Exactly solvable pieces for the SU(4) Heisenberg model on a modulated body-centred cubic lattice, J = (1, 1/3, 1, 1/2)

SU(4) spins, each with four colours, sit on an infinite body-centred cubic lattice with a periodic pattern of couplings. Its 3D cell has four sites (A1 to A3, B), and A2(0,1,−1) is A2 shifted by (0,1,−1) cells. Each cell's 16 bonds form four symmetry classes:
class 1, J₁ = 1: A1–A2, A1–A2(0,1,−1), A1–A3(0,1,0), A1–A3(−1,1,−1), A2–A3, A2–A3(−1,1,0) (making a connected net)
class 2, J₂ = 1/3: A1–B, A1–B(−1,1,0), A2–B(−1,0,0), A2–B(0,0,1), A3–B, A3–B(0,−1,1) (making separate nets)
class 3, J₃ = 1: A1–A1(1,0,0), A2–A2(1,0,0), A3–A3(1,0,0) (making chains)
class 4, J₄ = 1/2: B–B(1,0,0) (making chains)
H = Σ J Pᵢⱼ counts each bond once, and Pᵢⱼ swaps two sites' colours. Bound the ground-state energy per site, e.

Decimal bounds are rounded outwards (lower ones down, upper ones up). Gaps and percentages come from the printed numbers.

Let pₖ be the mean of ⟨P⟩ over class k. The classes have 3/2, 3/2, 3/4 and 1/4 bonds per site, so e = (3/2)p₁ + (1/2)p₂ + (3/4)p₃ + (1/8)p₄. An operator inequality on a small piece, averaged over its symmetry copies, constrains p₁, p₂, p₃ and p₄ in any state. Minimizing e under such constraints gives a lower bound. A piece's sites are numbered as listed. The sum C of all swaps within a set equals Σ (column − row) over the boxes of its Young diagram, which has at most four rows, and subsets' diagrams combine by the Littlewood–Richardson rule. Diagrams are given by row lengths, in the order of the C terms.

Single bonds allow −1 ≤ p₁, p₂, p₃, p₄ ≤ 1, so e ≥ −23/8, with the optimum p = (−1, −1, −1, −1).

Stars.
(a) On the six-arm star {A1, A2, A1(1,0,0), A1(−1,0,0), A3(0,1,0), A2(0,1,−1), A3(−1,1,−1)}, P₁₂+P₁₃+P₁₄+P₁₅+P₁₆+P₁₇ = C(1…7) − C(2…7) has minimum −3, at [2³,1] [2³] (C = −6, −3), [3,2,1,1] [3,2,1] (C = −3, 0) and [4,1³] [4,1,1] (C = 0, 3), and next −2. Its bonds 1–2, 1–5, 1–6, 1–7 (class 1) and 1–3, 1–4 (class 3) give 4p₁ + 2p₃ ≥ −3, which the last optimum's −6 violates.
(b) On the eight-arm star {A1, A2, B, A1(1,0,0), A1(−1,0,0), A3(0,1,0), A2(0,1,−1), B(−1,1,0), A3(−1,1,−1)}, P₁₂+P₁₃+P₁₄+P₁₅+P₁₆+P₁₇+P₁₈+P₁₉ = C(1…9) − C(2…9) has minimum −3, at [3,3,2,1] [3,3,2] (C = −3, 0), [4,2,2,1] [4,2,2] (C = −1, 2), [4,3,1,1] [4,3,1] (C = 1, 4) and others, and next −2. Its bonds 1–2, 1–6, 1–7, 1–9 (class 1), 1–3, 1–8 (class 2) and 1–4, 1–5 (class 3) give 4p₁ + 2p₂ + 2p₃ ≥ −3, which the last optimum's −8 violates.
By p₄ ≥ −1, (a) and (b), e = (1/8)p₄ + (1/8)(4p₁ + 2p₃) + (1/4)(4p₁ + 2p₂ + 2p₃) ≥ −1/8 − 3/8 − 3/4 = −5/4, now at p = (−3/4, 0, 0, −1).

Complete multipartite pieces.
(c) On the complete bipartite graph of 2 + 3 sites {A1, A2(1,0,0), A2, A1(1,0,0), A3(0,1,0)}, P₁₃+P₁₄+P₁₅+P₂₃+P₂₄+P₂₅ = C(1…5) − C(3…5) − C(1,2) has minimum −4, at [2,1³] [2,1] [1,1] (C = −5, 0, −1), and next −3, for example at [2,1³] [1³] [2] (C = −5, −3, 1). Its bonds 1–3, 1–5, 2–4, 2–5 (class 1) and 1–4, 2–3 (class 3) give 4p₁ + 2p₃ ≥ −4, which the last optimum's −3 satisfies.
They gain nothing, as p = (−3/4, 0, 0, −1) still satisfies all 14 inequalities kept for these pieces. The others aren't listed here.

Trial states give upper bounds.
A group of n sites, antisymmetrized in n colours, has P = −1 inside. Between groups of n and m sites with s colours in common, ⟨P⟩ = s/(nm).
Colour {A1, A1(1,0,0), A2(1,0,0), A3(0,1,0)} with 1,2,3,4, {A2, A1(−1,0,0), A2(−1,0,0), A3(−1,1,0)} with 1,2,3,4 and {B, B(1,0,0), B(2,0,0), A3(2,1,−1)} with 1,2,3,4, and repeat by (2,−1,1), (1,0,−1) and (0,1,0). Then p₁ = (6 × (−1) + 12 × 1/4)/18 = −1/6, p₂ = (−1 + 17 × 1/4)/18 = 13/72, p₃ = (2 × (−1) + 7 × 1/4)/9 = −1/36 and p₄ = (2 × (−1) + 1/4)/3 = −7/12, so e ≤ −73/288 < −0.2534.
Random colours have e = 23/32, and the trial state gains 35/36 on that.

Each row keeps the pieces above it, except in the last column. Gaps run from the exact fractions above to the −73/288 of the trial state, relative to that gain.
pieces added | inequalities kept for these pieces (the strongest for each left side) | e ≥ | gap | e ≥ from these and single bonds
single bonds | 8 | −2.8750 | 270% | −2.8750
stars | 23 | −1.2500 | 103% | −1.2500
complete multipartite pieces | 14 | −1.2500 | 103% | −1.6250
The last column also rests on:
  4p₁ + 2p₂ + 2p₃ ≥ −4, from equal weights on the complete bipartite graph of 2 + 4 sites {A1, A2(1,0,0), A2, B, A1(1,0,0), A3(0,1,0)}
  for complete multipartite pieces, e = (1/8)p₄ + (1/8)(4p₁ + 2p₃) + (1/4)(4p₁ + 2p₂ + 2p₃) ≥ −1/8 − 1/2 − 1 = −13/8
Of the inequalities kept in all rows together, 33 aren't printed above, as no bound in the table needs them.

So −1.2500 ≤ e ≤ −0.2534. The trial state leaves slack 5/12 in p₄ ≥ −1, 41/18 in (a) and 95/36 in (b). Multiplied by 1/8, 1/8 and 1/4, that is 5%, 29% and 66% of the gap of 287/288. With e ≤ −73/288, single bonds and the lettered inequalities force p₁ ≤ 0.748.

With unweighted pieces alone, the bound depends on the number of colours as follows:
colours | inequalities that decide | e ≥
2 | 2p₂ + 2p₄ ≥ −1 (four-arm star); 4p₁ + 2p₃ ≥ −1 (six-arm star); 4p₁ + 2p₂ + 2p₃ ≥ −1 (eight-arm star) | −7/16
3 | 2p₂ + 2p₄ ≥ −2 (four-arm star); 4p₁ + 2p₃ ≥ −2 (six-arm star); 4p₁ + 2p₂ + 2p₃ ≥ −2 (eight-arm star) | −7/8
4 | p₄ ≥ −1 (bond); 4p₁ + 2p₃ ≥ −3 (six-arm star); 4p₁ + 2p₂ + 2p₃ ≥ −3 (eight-arm star) | −5/4
5 | p₄ ≥ −1 (bond); 4p₁ + 2p₃ ≥ −4 (six-arm star); 4p₁ + 2p₂ + 2p₃ ≥ −4 (eight-arm star) | −13/8
6 | p₄ ≥ −1 (bond); 4p₁ + 2p₃ ≥ −5 (six-arm star); 4p₁ + 2p₂ + 2p₃ ≥ −5 (eight-arm star) | −2
8 | p₁ ≥ −1 (bond); p₃ ≥ −1 (bond); p₄ ≥ −1 (bond); 4p₁ + 2p₂ + 2p₃ ≥ −7 (eight-arm star) | −21/8